Bottom of the lowest band, from local energies, in a hexagonal lattice with plane group p3m1

A particle in the infinite continuum has H = −∇² + V, where

V = −C₁ − 0.8 C₂
C₁ = cos(2x − y) + cos(x − 2y) + cos(x + y)
C₂ = sin 2x − sin 2y − sin(2x − 2y)

The coordinates are the phases bᵢ·r of the cell's reciprocal basis, so ∇² = ∂x² + ∂x∂y + ∂y², with energies in units of ħ²b₁²/2m. Reciprocal vectors G = (h, j) have integer entries, and |G|² = h² + hj + j². Bound the least energy E₀, which is measured from V's mean.

Bounds are rounded outwards (lower ones down, upper ones up). Percentages come from the printed numbers.

Term by term V ≥ −(1×3 + 0.8×3) = −5.4, and subdividing the cell proves V ≥ v = −5.08. To improve on E₀ ≥ −5.08, write H = (∇ + ∇S)†·(∇ + ∇S) + ε, with S real and periodic. Here ε = V + ∇²S − |∇S|² is the local energy of exp(−S). The first term is nonnegative and annihilates exp(−S), so min ε ≤ E₀ ≤ max ε (Barta).

Build S from C₁ and C₂. Each symmetrized wave C below has −∇²C = tC, so its coefficient in ∇Cᵢ·∇Cⱼ is that in CᵢCⱼ times (tᵢ + tⱼ − t)/2.

wave | t | size at most
C₁ | 3 | 3
C₂ | 4 | 3
C₃ = sin x − sin y − sin(x − y) | 1 | 3
C₄ = cos 2x + cos 2y + cos(2x − 2y) | 4 | 3
C₅ = sin(3x − 2y) − sin(3x − y) + sin(2x − 3y) − sin(2x + y) − sin(x − 3y) + sin(x + 2y) | 7 | 6
C₆ = cos 3x + cos 3y + cos(3x − 3y) | 9 | 3
C₇ = cos(4x − 2y) + cos(2x − 4y) + cos(2x + 2y) | 12 | 3
C₈ = sin(4x − 3y) − sin(4x − y) + sin(3x − 4y) − sin(3x + y) − sin(x − 4y) + sin(x + 3y) | 13 | 6
C₉ = cos 4x + cos 4y + cos(4x − 4y) | 16 | 3

C₁² = 3/2 + C₁ + C₆ + (1/2) C₇, so |∇C₁|² = 9/2 + (3/2) C₁ − (3/2) C₆ − (3/2) C₇
C₁C₂ = −C₃ + (1/2) C₅ − (1/2) C₈, so ∇C₁·∇C₂ = −3 C₃ + (3/2) C₈
C₂² = 3/2 − C₄ + C₇ − (1/2) C₉, so |∇C₂|² = 6 − 2 C₄ − 2 C₇ + 2 C₉

For S = s₁C₁ + s₂C₂, ε has mean −4.5 s₁² − 6 s₂², and its terms include C₁ times −1 − 3 s₁ − 1.5 s₁² and C₂ times −0.8 − 4 s₂.

The coefficients −1/3 and −0.2 would make ∇²S cancel V. Tuned for a term-by-term estimate, S = −0.05 C₁ − 0.2 C₂ gives
ε = −0.25125 − 0.85375 C₁ + 0.06 C₃ + 0.08 C₄ + 0.00375 C₆ + 0.08375 C₇ − 0.03 C₈ − 0.08 C₉.
The waves add up to at most 3.664 in size, so E₀ ≥ −3.92.

Tuned for the true minimum, S = −0.32 C₁ − 0.067 C₂ gives
ε = −0.487734 − 0.1936 C₁ − 0.532 C₂ + 0.12864 C₃ + 0.008978 C₄ + 0.1536 C₆ + 0.162578 C₇ − 0.06432 C₈ − 0.008978 C₉.
Subdivision proves −1.92 ≤ ε ≤ 1.5 everywhere.

Since min ε is concave in S, it can be maximized numerically, and then proved by subdivision. The listed waves join S in order of their terms' sizes in the last ε above. The shortfall is measured from the upper end of −1.4212 ≤ E₀ ≤ −1.4211, which Ritz's method and a Schur complement give in 501 fully symmetric functions (the ground state is positive, so it has that symmetry).

waves in S | rounded coefficients of C₁, C₂ | E₀ ≥ | relative shortfall | time
C₁ and C₂ | −0.32, −0.067 | −1.916 | 35% | 29 ms
+ C₆, C₇ | −0.40, −0.082 | −1.650 | 16% | 53 ms
+ C₃, C₄, C₈ | −0.23, −0.10 | −1.558 | 9.6% | 0.1 s
+ C₅, C₉ | −0.22, −0.11 | −1.508 | 6.1% | 0.2 s
+ 9 more from the previous row's ε | −0.29, −0.13 | −1.456 | 2.5% | 0.7 s
+ 18 more from the previous row's ε | −0.26, −0.15 | −1.444 | 1.6% | 1.9 s

Add one wave to C₁ and C₂ and optimize again, for six of the seven others. C₃ with a rounded coefficient of 0.42 gives E₀ ≥ −1.794 (removing 25% of the shortfall), C₄ with −0.016 gives −1.895 (4.2%), C₆ with 0.030 gives −1.713 (41%), C₇ with 0.018 gives −1.760 (32%) and C₈ with −0.013 gives −1.699 (44%). C₉ removes little or nothing.

Second-order perturbation theory gives −1²×(3/2)/3 − 0.8²×(3/2)/4 ≈ −0.7400, which is provably too high, by about 48% of |E₀|.